Ground state of 12 particles with the Yukawa repulsion exp(−2r)/r on a cone

12 identical classical particles lie on the cone z = 0.5ρ, ρ ≤ 1 (ρ is the distance from the z axis). Each of the 66 pairs adds v = exp(−2r)/r, with r the straight-line distance. Enclose the lowest energy E₀ over all configurations.

Bounds, including the cost of any other n, are rounded outwards (lower ones down, upper ones up). Gaps come from the printed bounds, and shares of the gap are rounded so that they add up.

The tangent in r² at r = 1.48 gives v ≥ 0.10433 − 0.03165r² (rounded outwards). All points lie in a ball of squared radius 1, so Σ_pairs r² ≤ 144, and E₀ ≥ 2.32. A regular 12-gon at ρ = 1 has the distances 0.518, 1, 1.414, 1.732, 1.932, 2. Unrounded, they give v = 0.6861, 0.1353, 0.04179, 0.01807, 0.01087, 0.009158, so E₀ ≤ 10.77.

The best of 600 numerical descents (point group C2v), with its particles grouped by place on the meridian, and with distances and energies from the unrounded positions:
particles | ρ | z | azimuths φ (°) | nearest r | Σv within
2 | 0.308 | 0.154 | 125 305 | 0.616 | 0.4740
10 | 1 | 0.5 | 0 35 71 107 144 180 215 251 287 324 | 0.61 to 0.62 | 5.9203
Pairs between rows add 2.5722. The total, verified and rounded up, gives E₀ ≤ 8.9665.

Let K(x, x′) = Σ_m K_m(s, s′) cos m(φ − φ′), s being the place on the meridian. If each K_m is a positive semidefinite form in a few functions of s, then Σ_ij K, with i = j included, is a sum of squares. Subtracting it and sharing the one-body terms among the pairs gives E₀ ≥ 66 min [v − 2K(x, x′) + W(x) + W(x′)] with W = −K(x, x)/11. With functions adapted to the trial configuration above, a semidefinite program picks K at sampled positions, and the minimum is then bounded rigorously on small cells that cover all positions. Its dual, the relaxed optimum, is a pair distribution that no configuration need have. The table gives its (uncertified) particle count and mean z in zones cut midway between the rows above. Gaps are relative to 12a|v′(a)| = 12.8, with a = 0.612 the median nearest distance.
functions for m = 0, 1, … | relaxed optimum | lower bound | gap | seconds
3 1 1 1 | 1.01 at 0.06, 10.99 at 0.5 | 6.25 | 21% | 5.2
4 2 2 1 1 | 1 at ≈0, 11 at 0.5 | 7.44 | 12% | 6.2
5 3 3 2 2 1 1 1 | 2 at 0.15, 10 at 0.5 | 8.9130 | 0.42% | 9.6
7 5 4 4 3 3 2 2 1 1 1 1 | 2 at 0.15, 10 at 0.5 | 8.9625 | 0.031% | 10
9 7 6 6 5 5 4 4 3 3 2 2 2 1 1 1 1 | 2 at 0.15, 10 at 0.5 | 8.9617 | 0.038% | 8.5
Where the bound falls, the larger basis gained less than was lost in solving and verifying.

A harmonic costs nothing on a thin ring where its own sum vanishes. On the trial's largest row, the unrounded angles give Σ_ij cos m(φ − φ′) = 0, 0.01, 0, 0.0003, 0, 0.001, 0, 0.17, 0, 99.45, 0 for m = 1 to 11. Of the best kernel's gap of 0.0040 (with shares from unrounded values), 37% is the trial's Σ_ij K, led by m = 2 (24%) and m = 8 (12%). Passing from sampled positions to whole cells loses 38%, and the rest is pairs above the minimum.

The number n of particles with z < 0.328125 is 2 in the trial and 2 in the best kernel's relaxed optimum. Once n is fixed, pairs with two, one or no particles there can have separate minima. For n = 2 a new kernel gives 1 × 0.0253979 + 20 × 0.142833 + 45 × 0.1351069 ≥ 8.9618. One more kernel is made for n = 0 to 1 together and one for n = 3 to 12 together (26 s in all), and each n takes the best bound from any kernel, the earlier ones included:
n | E, at least
0 | 10.2551
1 | 9.1627
2 | 8.9625
3 | 9.1911
4 | 9.6082
5 to 12 | 10.0495
Every ground state thus has n = 2, and any other n costs at least 0.19 more. In all, 8.9625 ≤ E₀ ≤ 8.9665, a gap of 0.031% against the tangent's 52%.